A Delsarte–Yudin test of the axes through an eigenspace embedding of the dual polar graph of O⁺(6, 3) as a ground state of 1/(r² + 2) on ℝP³⁸

N = 80 undirected axes in ℝ³⁹ act as classical particles. Two at an angle θ have the distance r = sin θ. The energy E sums 1/(r² + 2) over all 3160 pairs, and E₀ is its minimum. The candidate is the axes through the vertices of the dual polar graph of O⁺(6, 3), which is distance-regular with intersection array {13, 12, 9; 1, 4, 13}, projected on the eigenspace −3 of its adjacency matrix and normalized.

Bounds are rounded outwards (lower ones down, upper ones up). Unlike other decimals, differences from a bound (also as percentages) use its printed value.

A vertex has 13, 39, 27 others at graph distances 1, 2, 3. The eigenvalue equation for the inner products t_i at distance i reads 13t₁ = −3, 1 + 12t₂ = −3t₁, 4t₁ + 9t₃ = −3t₂, so they are −3/13, −1/39, 1/9. Their squares sum to 80/39 over all vertices, which confirms the dimension 80/(80/39) = 39. For axes these inner products are squared.

With t = cos²θ, a pair has f(t) = 1/(3 − t). The zonal polynomials of ℝP³⁸ are P₁ = (39t − 1)/38, P₂ = (1763t² − 246t + 3)/1520, P₃ = (6063t³ − 1935t² + 129t − 1)/4256, P₄ = (50337t⁴ − 27636t³ + 4230t² − 180t + 1)/26752, P₅ = (3260719t⁵ − 2667861t⁴ + 704718t³ − 69090t² + 2115t − 9)/1230592, … Decimals are calculated from unrounded values, and then rounded.
t | partners n | f | P₁ | P₂ | P₃ | P₄ | P₅
1/1521 | 39 | 1521/4562 | −1/39 | 4321/2313441 | −0.00021523 | 3.3025×10⁻⁵ | −6.2077×10⁻⁶
1/81 | 27 | 81/242 | −7/513 | 1/6561 | 1711/23560551 | −2.3487×10⁻⁵ | 6.3756×10⁻⁶
9/169 | 13 | 169/498 | 7/247 | −1821/542659 | 0.00030493 | −1.3398×10⁻⁵ | −4.8230×10⁻⁶
So E/N = ½ Σ n f = 13.2258431. The candidate's structure factors S_k = 1 + Σ n P_k are S₁ = 0, S₂ = 1.0333, S₃ = 0.99753, S₄ = 1.0005, S₅ = 0.99987, so it's a 1-design. Any configuration's S_k are sums of squares, and for h = Σ c_k P_k,
2E/N = 80c₀ − h(1) + Σ n (f − h) + Σ_(k≥1) c_k S_k.
A bound needs h ≤ f and c₁, c₂, … ≥ 0.

Interpolating f at its own 1/1521, 1/1521, 1/81, 1/81, 9/169, 9/169 gives Newton coefficients 1521/4562, 0.111159828, 0.0372063887, 0.012453378, 0.00422614636, 0.00143417417, and h = 0.336254666 + 0.11359729 P₁ + 0.0356856188 P₂ + 0.0104857936 P₃ + 0.00280922728 P₄ + 0.000541255857 P₅. It proves E₀/N ≥ 13.20049, and misses the candidate by (c₂S₂ + c₃S₃ + c₄S₄ + c₅S₅)/2 ≈ 0.025.

With S₁ = 0 the 79 partners have the mean t = 41/3081, so Jensen's inequality suggests a tangent nearby. At t = 1/75, f = 75/224 and f′ = 5625/50176, so the tangent is h = 54825/163072 + (35625/326144) P₁. The slack f − h = (5625/50176)(t − 1/75)²/(3 − t) is nonnegative on [0, 1). Hence E₀/N ≥ (80c₀ − h(1))/2 = (80 × 54825/163072 − 11175/25088)/2, and
13.225331 ≤ E₀/N ≤ 13.225844.

These bounds differ by 0.000513, which is 0.91% of the 0.0562 saved over random positions. Of the slack, 22.9% comes from t = 1/1521, 0.1% from t = 1/81 and 77.0% from t = 9/169. The candidate is not a ground state: numerical descent reaches a verified E/N ≤ 13.225361, which is below the candidate's E/N by 0.000482, or 94% of the gap. So 13.225331 ≤ E₀/N ≤ 13.225361.